20 free fermions in a polyomino of 16 squares

A · · · · ·
B · · · · ·
C D E · F ·
G H I J K L
M N O P · ·

A to P are unit squares. Spinless fermions fill the lowest 20 levels λₙ of the continuum −∇² in their union, which has hard walls. Bound each level and the total energy. Is Weyl's two-term formula a bound?

Bounds are rounded outwards (lower ones down, upper ones up). Gaps and percentages come from the printed numbers.

With area 16, the Li–Yau bound on the sum is 2π×20²/16 ≥ 157.0. Cutting the region into rectangles, and freeing each side that isn't entirely wall, lowers every level. A rectangle's levels are π² times the sum of (half-waves/length)² along x and y:

piece | size | hard on | levels/π²
AB | 1×2 | left, right, top | 1 + (1/4)² = 17/16; 1 + (3/4)² = 25/16; too high: 1 + (5/4)² = 41/16
CDEGHIMNO | 3×3 | left, bottom | (1/6)² + (1/6)² = 1/18; (1/6)² + (1/2)² = 5/18; (1/2)² + (1/6)² = 5/18; (1/2)² + (1/2)² = 1/2; (1/6)² + (5/6)² = 13/18; (5/6)² + (1/6)² = 13/18; (1/2)² + (5/6)² = 17/18; (5/6)² + (1/2)² = 17/18; (1/6)² + (7/6)² = 25/18; (5/6)² + (5/6)² = 25/18; (7/6)² + (1/6)² = 25/18; too high: (1/2)² + (7/6)² = 29/18
F | 1×1 | left, right, top | 1 + (1/2)² = 5/4; too high: 1 + (3/2)² = 13/4
JP | 1×2 | bottom, top | 0 + (1/2)² = 1/4; 0 + 1 = 1; 1 + (1/2)² = 5/4; too high: 1 + 1 = 2
K | 1×1 | bottom | 0 + (1/2)² = 1/4; 1 + (1/2)² = 5/4; too high: 0 + (3/2)² = 9/4
L | 1×1 | right, bottom, top | (1/2)² + 1 = 5/4; too high: (3/2)² + 1 = 13/4

Hard partitions raise every level:

piece | size | levels/π²
AB, JP | 1×2 | 1 + (1/2)² = 5/4; 1 + 1 = 2; too high: 1 + (3/2)² = 13/4
CDEGHIMNO | 3×3 | (1/3)² + (1/3)² = 2/9; (1/3)² + (2/3)² = 5/9; (2/3)² + (1/3)² = 5/9; (2/3)² + (2/3)² = 8/9; (1/3)² + 1 = 10/9; 1 + (1/3)² = 10/9; (2/3)² + 1 = 13/9; 1 + (2/3)² = 13/9; (1/3)² + (4/3)² = 17/9; (4/3)² + (1/3)² = 17/9; 1 + 1 = 2; (2/3)² + (4/3)² = 20/9; (4/3)² + (2/3)² = 20/9; too high: 1 + (4/3)² = 25/9
F | 1×1 | 1 + 1 = 2; too high: 1 + 2² = 5
KL | 2×1 | (1/2)² + 1 = 5/4; 1 + 1 = 2; too high: (3/2)² + 1 = 13/4

Crouzeix–Raviart levels μₙ on triangles of diameter at most h give 1/λₙ ≤ 1/μₙ + (0.1893h)² (Liu). This proves λ₂₂ ≥ 23.3, which lets the Lehmann–Goerisch method turn 21 piecewise polynomial Ritz functions into lower bounds. Level by level, there are four lower bounds and two upper ones:

n | ≥ cut | ≥ enclosing 6×5 box | ≥ Liu | ≥ Lehmann | ≤ Ritz | ≤ partitioned
1 | 0.54 | 0.66 | 1.91 | 1.9260 | 1.9261 | 2.20
2 | 2.46 | 1.49 | 3.93 | 3.9603 | 3.9604 | 5.49
3 | 2.46 | 1.85 | 5.32 | 5.3598 | 5.3599 | 5.49
4 | 2.74 | 2.67 | 6.31 | 6.3830 | 6.3831 | 8.78
5 | 2.74 | 2.86 | 7.77 | 7.9078 | 7.9079 | 10.97
6 | 4.93 | 3.82 | 8.58 | 8.7031 | 8.7032 | 10.97
7 | 7.12 | 4.04 | 10.12 | 10.2447 | 10.2449 | 12.34
8 | 7.12 | 4.64 | 10.45 | 10.5566 | 10.5567 | 12.34
9 | 9.32 | 4.78 | 11.13 | 11.2676 | 11.2677 | 12.34
10 | 9.32 | 5.96 | 12.01 | 12.1513 | 12.1514 | 14.26
11 | 9.86 | 6.02 | 13.63 | 13.8427 | 13.8428 | 14.26
12 | 10.48 | 6.59 | 14.09 | 14.2894 | 14.2896 | 18.65
13 | 12.33 | 7.24 | 14.61 | 14.8513 | 14.8515 | 18.65
14 | 12.33 | 7.41 | 15.55 | 15.8087 | 15.8089 | 19.74
15 | 12.33 | 7.93 | 16.38 | 16.6486 | 16.6490 | 19.74
16 | 12.33 | 8.43 | 17.88 | 18.1765 | 18.1772 | 19.74
17 | 13.70 | 8.78 | 18.43 | 18.7159 | 18.7170 | 19.74
18 | 13.70 | 10.14 | 19.35 | 19.7391 | 19.7393 | 19.74
19 | 13.70 | 10.26 | 20.16 | 20.5649 | 20.5671 | 21.94
20 | 15.42 | 10.40 | 20.72 | 21.1157 | 21.1183 | 21.94

Below, bracketing sums the cut and partitioned columns, and the finer Liu row and the last row sum theirs. The other rows are separate runs. Rows with a polynomial degree use Lehmann–Goerisch and Ritz, on meshes that are plain or graded towards the re-entrant corners. Liu's totals are compared with the last upper bound.

method | size | total ≥ | total ≤ | gap/upper | time
bracketing | 6 and 5 pieces | 174 | 290 | 40% | –
Liu, h = 0.50 | 360 edges | 205.2 | – | 19% | 70 ms
Liu, h = 0.13 | 6048 edges | 248.3 | – | 1.6% | 1.2 s
degree 2 | 105 functions | no bound, as Ritz value 21 is 25.89 | 273.2 | – | 10 ms
degree 3 | 253 functions | 244.1 | 253.7 | 3.8% | 40 ms
degree 3, graded | 763 functions | 248.5 | 253.0 | 1.8% | 90 ms
degree 5, graded | 3641 functions | 252.2130 | 252.2220 | 0.0036% | 0.5 s

With perimeter 24, Weyl's (16λ − 24√λ)/(4π) = n − 1/2 gives 2.98, 4.28, 5.47, 6.60, 7.70, 8.76, 9.80, 10.8, 11.8, 12.8, 13.8, 14.8, 15.8, 16.7, 17.7, 18.7, 19.6, 20.5, 21.5, 22.4. It is over 0.6% too high for n = 1, 2, 3, 4, 6, 8, 9, 10, 12, 13, 14, 15, 16, 17, 18, 19 and 20 and over 0.6% too low for n = 5 and 7, so it bounds the levels from neither side. Its total is 262.